An electron and a repulsive charge in a hard sphere with a cubic field

In atomic units and without spin, H = ½p² + 1/r + 0.08(x⁴ + y⁴ + z⁴ − 3x²y² − 3y²z² − 3z²x²) in the continuum ball r < 3, with ψ = 0 at its wall. Enclose E, the lowest level with L_z ≡ 2 mod 4, even parity in y and odd parity in z. Levels are counted within that sector.

Bounds are rounded outwards (lower ones and floors down, upper ones up). Gaps come from the printed numbers.

Split off U = 0.08(x⁴ + y⁴ + z⁴ − 3x²y² − 3y²z² − 3z²x²), which is at least −4.32 in the ball. The rest separates, and local energies bound its first levels:
level | orbital (m) | at least | with U = −4.32
1 | 4f (2) | 3.214 | −1.106
2 | 6h (2) | 5.324 | 1.004
3 | 5f (2) | 6.644 | 2.324
4 | 8k (2) | 7.987 | 3.667
5 | 8k (6) | 7.987 | 3.667
6 | 7h (2) | 9.891 | 5.571
7 | 6f (2) | 11.123 | 6.803

Try f = r³(3 − r)Y(3, 2), where Y(ℓ, m) are normalized spherical harmonics with Condon–Shortley signs, taken real and going as cos mφ.
  (x⁴ + y⁴ + z⁴ − 3x²y² − 3y²z² − 3z²x²)Y(3, 2) = r⁴[−(2/33)Y(3, 2) − (20√11/429)Y(5, 2) + (5√858/858)Y(7, 6) + (0.21412)Y(7, 2)], and ⟨r⁴⟩ = 2673/91.
With ⟨½p²⟩ = 55/18 and ⟨1/r⟩ = 11/24, ⟨H⟩ ≈ 55/18 + 11/24 − 0.14242, so E ≤ 3.372, and the variance is 4.946. Temple's bound E ≥ ⟨H⟩ − variance/(ρ − ⟨H⟩) needs a floor ρ under level 2 but above ⟨H⟩, and 1.004 is too low.

To raise it, replace U by sU − 4.32(1 − s), so that every level rises with s. A floor ρ for one level then stays valid at larger s. There, each negative root of (H − ρ)v = μ(H − ρ)²v in a basis gives a floor ρ + 1/μ for one of the levels below (Lehmann). With 100 polynomials, and each s chosen beforehand from their Ritz values:
s | floor used | new floors, from level 1 | seconds, given the matrices
0.25 | 6.803 for level 7 | −0.060, 2.133, 3.374, 4.682, 4.862, 6.684 | 0.005
0.6 | 6.684 for level 6 | 1.384, 3.692, 4.819, 6.089, 6.520 | 0.004
0.7 | 6.520 for level 5 | 1.792, 4.133, 5.227, 6.483 | 0.004
1 | 6.483 for level 4 | 3.006, 5.443, 6.437 | 0.004
With ρ = 5.443 as the floor for level 2, the single function f gives about 3.3715 − 4.946/2.072, so E ≥ 0.9. Four orthogonal functions, each normalized, do better:
function | row of H | row of H² | coefficient
r³(3 − r)Y(3, 2) | 3.3715, 1.1113, −0.4037, 0.5725 | 16.313, 24.898, −4.999, 8.981 | 50
r³(3 − r)(r − 9/4)Y(3, 2) | 1.1113, 7.8776, −0.2801, 0.4767 | 24.898, 111.149, −6.394, 12.683 | −13
r⁵(3 − r)Y(5, 2) | −0.4037, −0.2801, 6.5621, −0.1081 | −4.999, −6.394, 65.999, −2.785 | 1
r⁷(3 − r)Y(7, 2) | 0.5725, 0.4767, −0.1081, 10.5045 | 8.981, 12.683, −2.785, 177.067 | −1
That mixture has ⟨H⟩ ≈ 8254.714/2671 ≈ 3.0905, ⟨H²⟩ ≈ 26545.919/2671 ≈ 9.939 and variance 0.388, so 2.92 ≤ E ≤ 3.10.

Lehmann's lower bound is Temple's for the best mixture. Here it and Ritz's upper bound use polynomials in r, x, y and z that vanish at the wall, and Δ ≈ 2.44 is the distance to level 2.
degree | functions | Lehmann from 5.443 | Ritz | gap/Δ | seconds, given the matrices
4 | 1 | 0.9 | 3.4 | 1.0 | 0.003
5 | 2 | 2.90 | 3.12 | 0.090 | 0.003
6 | 4 | 2.91 | 3.08 | 0.070 | 0.003
7 | 6 | 2.94 | 3.07 | 0.053 | 0.003
8 | 10 | 2.955 | 3.025 | 0.029 | 0.003
10 | 20 | 3.0026 | 3.0079 | 0.0022 | 0.003
12 | 35 | 3.0053 | 3.0070 | 7.0e-4 | 0.004
14 | 56 | 3.006681 | 3.006750 | 2.8e-5 | 0.004
17 | 100 | 3.0067408 | 3.0067426 | 7.4e-7 | 0.007
The first floor, 1.004, is below E itself.

The best function has ⟨x⁴ + y⁴ + z⁴ − 3x²y² − 3y²z² − 3z²x²⟩ ≈ −3.72 (f has −1.78), and its largest weights are 0.9758 on Y(3, 2), 0.0129 on Y(5, 2), 0.0065 on Y(7, 2), 0.0045 on Y(7, 6) and 1.6e-4 on Y(9, 6) (uncertified).

Scaling the applied field:
factor | steps in s | level 2's floor before | after | lower | upper
0.1 | 1 | 4.892 | 5.345 | 3.20273 | 3.20274
0.3 | 1 | 4.028 | 5.314 | 3.17244 | 3.17245
0.7 | 3 | 2.300 | 5.429 | 3.08844 | 3.08845
1 | 4 | 1.004 | 5.443 | 3.00674 | 3.00675
1.3 | 6 | −0.292 | 5.440 | 2.90997 | 2.90998